20 free fermions in a polyomino of 13 squares

· A B C D
E F G H I
J K · · ·
L M · · ·

A to M are unit squares. Spinless fermions fill the lowest 20 levels λₙ of the continuum −∇² in their union, which has hard walls. Bound each level and the total energy. Is Weyl's two-term formula a bound?

Bounds are rounded outwards (lower ones down, upper ones up). Gaps and percentages come from the printed numbers.

With area 13, the Li–Yau bound on the sum is 2π×20²/13 ≥ 193.3. Cutting the region into rectangles, and freeing each side that isn't entirely wall, lowers every level. A rectangle's levels are π² times the sum of (half-waves/length)² along x and y:

piece | size | hard on | levels/π²
A | 1×1 | left, top | (1/2)² + (1/2)² = 1/2; too high: (1/2)² + (3/2)² = 5/2
BCDGHI | 3×2 | right, bottom, top | (1/6)² + (1/2)² = 5/18; (1/2)² + (1/2)² = 1/2; (5/6)² + (1/2)² = 17/18; (1/6)² + 1 = 37/36; (1/2)² + 1 = 5/4; (7/6)² + (1/2)² = 29/18; (5/6)² + 1 = 61/36; (1/6)² + (3/2)² = 41/18; too high: (7/6)² + 1 = 85/36
EFJKLM | 2×3 | left, bottom | (1/4)² + (1/6)² = 13/144; (1/4)² + (1/2)² = 5/16; (3/4)² + (1/6)² = 85/144; (1/4)² + (5/6)² = 109/144; (3/4)² + (1/2)² = 13/16; (3/4)² + (5/6)² = 181/144; (1/4)² + (7/6)² = 205/144; (5/4)² + (1/6)² = 229/144; (5/4)² + (1/2)² = 29/16; (3/4)² + (7/6)² = 277/144; (5/4)² + (5/6)² = 325/144; too high: (1/4)² + (3/2)² = 37/16

Hard partitions raise every level:

piece | size | levels/π²
ABCDFGHI | 4×2 | (1/4)² + (1/2)² = 5/16; (1/2)² + (1/2)² = 1/2; (3/4)² + (1/2)² = 13/16; (1/4)² + 1 = 17/16; (1/2)² + 1 = 5/4; 1 + (1/2)² = 5/4; (3/4)² + 1 = 25/16; (5/4)² + (1/2)² = 29/16; 1 + 1 = 2; (1/4)² + (3/2)² = 37/16; (1/2)² + (3/2)² = 5/2; (3/2)² + (1/2)² = 5/2; (5/4)² + 1 = 41/16; too high: (3/4)² + (3/2)² = 45/16
E | 1×1 | 1 + 1 = 2; too high: 1 + 2² = 5
JKLM | 2×2 | (1/2)² + (1/2)² = 1/2; (1/2)² + 1 = 5/4; 1 + (1/2)² = 5/4; 1 + 1 = 2; (1/2)² + (3/2)² = 5/2; (3/2)² + (1/2)² = 5/2; too high: 1 + (3/2)² = 13/4

Crouzeix–Raviart levels μₙ on triangles of diameter at most h give 1/λₙ ≤ 1/μₙ + (0.1893h)² (Liu). This proves λ₂₄ ≥ 29, which lets the Lehmann–Goerisch method turn 23 piecewise polynomial Ritz functions into lower bounds. Level by level, there are four lower bounds and two upper ones:

n | ≥ cut | ≥ enclosing 5×4 box | ≥ Liu | ≥ Lehmann | ≤ Ritz | ≤ partitioned
1 | 0.89 | 1.01 | 2.81 | 2.8372 | 2.8373 | 3.09
2 | 2.74 | 2.19 | 3.46 | 3.4845 | 3.4846 | 4.94
3 | 3.08 | 2.86 | 4.74 | 4.7781 | 4.7782 | 4.94
4 | 4.93 | 4.04 | 6.49 | 6.5506 | 6.5507 | 8.02
5 | 4.93 | 4.16 | 8.20 | 8.2675 | 8.2676 | 10.49
6 | 5.82 | 5.94 | 10.08 | 10.1831 | 10.1832 | 12.34
7 | 7.47 | 6.02 | 10.88 | 10.9793 | 10.9794 | 12.34
8 | 8.01 | 6.93 | 11.46 | 11.6114 | 11.6116 | 12.34
9 | 9.32 | 7.13 | 12.13 | 12.2740 | 12.2742 | 12.34
10 | 10.14 | 8.78 | 13.01 | 13.1755 | 13.1756 | 15.43
11 | 12.33 | 9.10 | 14.26 | 14.4647 | 14.4649 | 17.89
12 | 12.40 | 10.26 | 16.34 | 16.6016 | 16.6018 | 19.74
13 | 14.05 | 10.48 | 17.41 | 17.7211 | 17.7215 | 19.74
14 | 15.69 | 11.44 | 19.35 | 19.7391 | 19.7393 | 19.74
15 | 15.90 | 11.86 | 19.39 | 19.7472 | 19.7479 | 22.83
16 | 16.72 | 12.33 | 21.55 | 21.9983 | 22.0004 | 24.68
17 | 17.88 | 13.42 | 22.17 | 22.5676 | 22.5709 | 24.68
18 | 18.98 | 14.82 | 23.17 | 23.6120 | 23.6172 | 24.68
19 | 22.27 | 15.42 | 23.90 | 24.3780 | 24.3849 | 24.68
20 | 22.48 | 15.81 | 24.38 | 24.9206 | 24.9265 | 25.30

Below, bracketing sums the cut and partitioned columns, and the finer Liu row and the last row sum theirs. The other rows are separate runs. Rows with a polynomial degree use Lehmann–Goerisch and Ritz, on meshes that are plain or graded towards the re-entrant corners. Liu's totals are compared with the last upper bound.

method | size | total ≥ | total ≤ | gap/upper | time
bracketing | 3 and 3 pieces | 226 | 321 | 30% | –
Liu, h = 0.50 | 294 edges | 230.8 | – | 20% | 50 ms
Liu, h = 0.13 | 4920 edges | 285.1 | – | 1.7% | 0.6 s
degree 2 | 87 functions | no bound, as Ritz value 23 is 33.39 | 321.3 | – | 5 ms
degree 3 | 208 functions | 266 | 293 | 9.2% | 20 ms
degree 3, graded | 412 functions | 273 | 292 | 6.5% | 30 ms
degree 5, graded | 1766 functions | 289.891 | 289.918 | 0.0093% | 0.1 s

With perimeter 18, Weyl's (13λ − 18√λ)/(4π) = n − 1/2 gives 2.80, 4.33, 5.73, 7.06, 8.35, 9.61, 10.8, 12.1, 13.3, 14.4, 15.6, 16.8, 17.9, 19.1, 20.2, 21.4, 22.5, 23.6, 24.8, 25.9. It is over 0.6% too high for n = 2, 3, 4, 5, 8, 9, 10, 11, 12, 13, 15, 19 and 20 and over 0.6% too low for n = 1, 6, 7, 14 and 16, so it bounds the levels from neither side. Its total is 296.